4-state Potts model on the fcc lattice of corners and face centres, with J₁, J₁′ and J₂

The infinite fcc lattice of corners and face centres consists of the integer points (x, y, z) with no odd coordinate (type A) or two (type B), with metric R² = x² + y² + z². Each site has one of 4 colours s, and H = Σ J δ(sᵢ, sⱼ), counting each pair once, with couplings labelled by symmetry class.

class | R² | example | pairs per site
1 | 2 | (0,0,0) to (1,1,0), A–B | 3
1′ | 2 | (1,1,0) to (1,0,1), B–B | 3
2 | 4 | (−1,1,0) to (1,1,0), B–B, ends share 2 class-1 neighbours | 3/2

Bound the ground-state energy per site, E₀, for (J₁, J₁′, J₂) = (−20, 10, 1), (−2, 1, 2) and (−2, 2, 1).

With spatial averages P = ⟨δ(sᵢ, sⱼ)⟩, the energy per site is E = 3J₁P₁ + 3J₁′P₁′ + (3/2)J₂P₂. An inequality that holds in every state of a small cluster can be averaged over all the cluster's symmetry images. That makes it a linear constraint on these moments in any configuration, periodic or not. Below, a, b, c, … are the values on a cluster's sites, in order, and brackets give the classes of their pairs. Each step adds a constraint that the last optimum violates, and minimizes E again. The steps were picked from a wider search, with the final certificate known.

For (−20, 10, 1), E = −60P₁ + 30P₁′ + (3/2)P₂. Term by term, E ≥ −60 at the moments (P₁, P₁′, P₂) = (1, 0, 0).
On the equilateral triangle a (0,0,0), b (1,1,0), c (1,0,1) [ab, ac in class 1; bc in 1′], weights −1, 1, 1 give ⟨Σ N²⟩ = 3 − 4P₁ + 2P₁′ ≥ 1, or L₁ = 1 − 2P₁ + P₁′ ≥ 0. Here N is the total weight of the sites of one colour, and 4 integers with a given sum have the least Σ N² when as equal as possible. It was −1 at the last optimum; now linear programming gives E ≥ −30 at (1, 1, 0).
On the right triangle a (0,0,0), b (−1,1,0), c (1,1,0) [ab, ac in 1; bc in 2], weights −1, 1, 1 give ⟨Σ N²⟩ = 3 − 4P₁ + 2P₂ ≥ 1, or L₂ = 1 − 2P₁ + P₂ ≥ 0. It was −1, but (1/2, 0, 0) still reaches −30.
On the regular tetrahedron a (0,0,0), b (1,1,0), c (1,0,1), d (0,1,1) [ab, ac, ad in 1; bc, bd, cd in 1′], weights −1, 1, 1, 1 give ⟨Σ N²⟩ = 4 − 6P₁ + 6P₁′ ≥ 1+1, or L₃ = 1 − 3P₁ + 3P₁′ ≥ 0. It was −1/2; now E ≥ −59/2 at (2/3, 1/3, 1/3).
On a (1,0,−1), b (1,−1,0), c (0,0,0), d (1,1,0), e (1,0,1) [ac, bc, cd, ce in 1; ab, ad, be, de in 1′; ae, bd in 2], weights 1, 1, −2, 1, 1 give ⟨Σ N²⟩ = 8 − 16P₁ + 8P₁′ + 4P₂ ≥ 1+1, or L₄ = 3 − 8P₁ + 4P₁′ + 2P₂ ≥ 0. It was −1/3; now E ≥ −117/4 at (3/4, 1/2, 1/2).
The certificate is E + 117/4 = 27L₁ + (3/4)L₄, in which no term is negative. From above, a search of periodic cells suggests colour 1 at (0,1,1), (1,0,3); colour 2 at (1,0,−1), (0,3,1); otherwise colour 3, with periods (2,2,0), (2,−2,0), (2,0,4) (16-site cell). Per cell 32 of 48, 16 of 48 and 12 of 24 pairs are alike, and the moments are (2/3, 1/3, 1/2), so E₀ = −117/4.
Relative to the ordering energy (a uniformly random configuration’s energy minus this one’s), −57/8 + 117/4 = 177/8, the gap went 139%, 3.4%, 3.4%, 1.1%, 0, and dropping one constraint reopens it to 31% (L₁) or 1.1% (L₄). In this structure (0,1,1) and (1,0,7) and their periodic copies can each change at no cost, and no two share a term, so the residual entropy is at least (1/8) ln 2 per site.

For (−2, 1, 2), E = −6P₁ + 3P₁′ + 3P₂. With L₁ to L₄, E ≥ −9/4 at (1/2, 1/4, 0).
The certificate is E + 9/4 = (3/4)L₄ + (3/2)P₂. Take colour 1 at (1,1,2); colour 2 at (1,0,1); colour 3 at (0,1,1); otherwise colour 4, with periods (2,2,0), (2,0,2), (0,2,2) (8-site cell). Per cell 12 of 24, 6 of 24 and 0 of 12 pairs are alike, which matches the optimum, so E₀ = −9/4.
Relative to the ordering energy, 9/4, dropping one constraint reopens the gap to 11% (L₄). For general couplings the multipliers are (−3J₁ − 6J₁′)/2 on L₂, 3J₁′/4 on L₄ and (3J₁ + 3J₁′ + 3J₂)/2 on P₂. Varying J₁′ alone, the proof holds for 0 ≤ J₁′ ≤ 1. Below 0 the structure is beaten by colour 1 everywhere, with moments (1, 1, 1).

For (−2, 2, 1), E = −6P₁ + 6P₁′ + (3/2)P₂. With L₁ to L₄, E ≥ −2 at (5/12, 1/12, 0).
On the sites of L₄, weights 1, 1, −1, 1, 1 give ⟨Σ N²⟩ = 5 − 8P₁ + 8P₁′ + 4P₂ ≥ 1+1+1, or L₅ = 1 − 4P₁ + 4P₁′ + 2P₂ ≥ 0. It was −1/3; now E ≥ −7/4 at (1/2, 1/6, 1/6).
The certificate is E + 7/4 = L₃ + (3/4)L₅. Take colour 1 at (0,1,1), (1,0,3); colour 2 at (1,1,0), (1,3,2); colour 3 at (1,0,−1), (0,3,1); otherwise colour 4, with periods (2,2,0), (2,−2,0), (2,0,4) (16-site cell). Per cell 24 of 48, 8 of 48 and 4 of 24 pairs are alike, which matches the optimum, so E₀ = −7/4.
Relative to the ordering energy, 3/8 + 7/4 = 17/8, the gap went 12%, 0, and dropping one constraint reopens it to 24% (L₃) or 12% (L₅). The simpler choice of colour 1 at (1,1,2); colour 2 at (1,0,1); colour 3 at (0,1,1); otherwise colour 4, with periods (2,2,0), (2,0,2), (0,2,2) (8-site cell) has moments (1/2, 1/4, 0), so the certificate's nonzero term is L₃ = 1/4, and it lies 1/4 above the lower bound.

The searches whose results were kept took 0.02 s, with candidate clusters and inequalities already listed.